18 free fermions in a decomino

· · A ·
· B C D
E F G H
I · J ·

A to J are unit squares. Spinless fermions fill the lowest 18 levels λₙ of the continuum −∇² in their union, which has hard walls. Bound each level and the total energy. Which level is sin πx sin πy?

Bounds are rounded outwards (lower ones down, upper ones up). Gaps and percentages come from the printed bounds.

With area 10, the Li–Yau bound on the sum is 2π×18²/10 ≥ 203.5. Cutting the region into rectangles, and freeing each side that isn't entirely wall, lowers every level. A rectangle's levels are π² times the sum of (half-waves/length)² along x and y:

piece | size | hard on | levels/π²
A | 1×1 | left, right, top | 1 + (1/2)² = 5/4; too high: 1 + (3/2)² = 13/4
BF | 1×2 | bottom, top | 0 + (1/2)² = 1/4; 0 + 1 = 1; 1 + (1/2)² = 5/4; 1 + 1 = 2; 0 + (3/2)² = 9/4; too high: 1 + (3/2)² = 13/4
CDGH | 2×2 | right | (1/4)² + 0 = 1/16; (1/4)² + (1/2)² = 5/16; (3/4)² + 0 = 9/16; (3/4)² + (1/2)² = 13/16; (1/4)² + 1 = 17/16; (3/4)² + 1 = 25/16; (5/4)² + 0 = 25/16; (5/4)² + (1/2)² = 29/16; (1/4)² + (3/2)² = 37/16; too high: (5/4)² + 1 = 41/16
EI | 1×2 | left, bottom, top | (1/2)² + (1/2)² = 1/2; (1/2)² + 1 = 5/4; too high: (1/2)² + (3/2)² = 5/2
J | 1×1 | left, right, bottom | 1 + (1/2)² = 5/4; too high: 1 + (3/2)² = 13/4

Hard partitions raise every level:

piece | size | levels/π²
A, J | 1×1 | 1 + 1 = 2; too high: 1 + 2² = 5
BCDFGH | 3×2 | (1/3)² + (1/2)² = 13/36; (2/3)² + (1/2)² = 25/36; (1/3)² + 1 = 10/9; 1 + (1/2)² = 5/4; (2/3)² + 1 = 13/9; 1 + 1 = 2; (4/3)² + (1/2)² = 73/36; (1/3)² + (3/2)² = 85/36; (2/3)² + (3/2)² = 97/36; (4/3)² + 1 = 25/9; (5/3)² + (1/2)² = 109/36; 1 + (3/2)² = 13/4; (5/3)² + 1 = 34/9; too high: (4/3)² + (3/2)² = 145/36
EI | 1×2 | 1 + (1/2)² = 5/4; 1 + 1 = 2; 1 + (3/2)² = 13/4; too high: 2² + (1/2)² = 17/4

Crouzeix–Raviart levels μₙ on triangles of diameter at most h give 1/λₙ ≤ 1/μₙ + (0.1893h)² (Liu). This proves λ₂₀ ≥ 35.3, which lets the Lehmann–Goerisch method turn 19 piecewise polynomial Ritz functions into lower bounds. Level by level, there are four lower bounds and two upper ones:

n | ≥ cut | ≥ enclosing 4×4 box | ≥ Liu | ≥ Lehmann | ≤ Ritz | ≤ partitioned
1 | 0.61 | 1.23 | 2.96 | 2.98926 | 2.98928 | 3.57
2 | 2.46 | 3.08 | 6.36 | 6.39921 | 6.39923 | 6.86
3 | 3.08 | 3.08 | 8.02 | 8.12137 | 8.12142 | 10.97
4 | 4.93 | 4.93 | 9.36 | 9.45245 | 9.45249 | 12.34
5 | 5.55 | 6.16 | 11.33 | 11.42799 | 11.42802 | 12.34
6 | 8.01 | 6.16 | 13.50 | 13.61496 | 13.61500 | 14.26
7 | 9.86 | 8.01 | 13.87 | 13.98541 | 13.98545 | 19.74
8 | 10.48 | 8.01 | 15.16 | 15.26134 | 15.26136 | 19.74
9 | 12.33 | 10.48 | 16.71 | 16.83808 | 16.83811 | 19.74
10 | 12.33 | 10.48 | 19.48 | 19.66810 | 19.66814 | 19.74
11 | 12.33 | 11.10 | 19.60 | 19.73920 | 19.73921 | 20.02
12 | 12.33 | 12.33 | 21.21 | 21.44046 | 21.44052 | 23.31
13 | 15.42 | 12.33 | 24.24 | 24.52894 | 24.52911 | 26.60
14 | 15.42 | 15.42 | 25.28 | 25.64111 | 25.64134 | 27.42
15 | 17.88 | 15.42 | 27.49 | 27.87625 | 27.87658 | 29.89
16 | 19.73 | 16.03 | 28.59 | 28.96136 | 28.96188 | 32.08
17 | 22.20 | 16.03 | 29.12 | 29.51707 | 29.51751 | 32.08
18 | 22.82 | 17.88 | 30.57 | 30.99049 | 30.99155 | 37.29

Below, bracketing sums the cut and partitioned columns, and the finer Liu row and the last row sum theirs. The other rows are separate runs. Rows with a polynomial degree use Lehmann–Goerisch and Ritz, on meshes that are plain or graded towards the re-entrant corners. Liu's totals are compared with the last upper bound.

method | size | total ≥ | total ≤ | gap/upper | time
bracketing | 5 and 4 pieces | 207 | 368 | 44% | –
Liu, h = 0.35 | 444 edges | 282.7 | – | 13% | 50 ms
Liu, h = 0.088 | 7536 edges | 322.8 | – | 1.1% | 0.9 s
degree 2 | 125 functions | no bound, as Ritz value 19 is 35.59 | 344.4 | – | 10 ms
degree 3 | 307 functions | 320.8 | 327.8 | 2.1% | 40 ms
degree 3, graded | 919 functions | 324.8 | 326.9 | 0.64% | 90 ms
degree 5, graded | 4391 functions | 326.4530 | 326.4562 | 0.00098% | 0.6 s

The function sin πx sin πy vanishes on every grid line, so 2π² = 19.739… is an exact level. Only the enclosure of λ₁₁ contains it, so it is that level, and simple. It has 10 nodal domains, where Courant's theorem allows 11.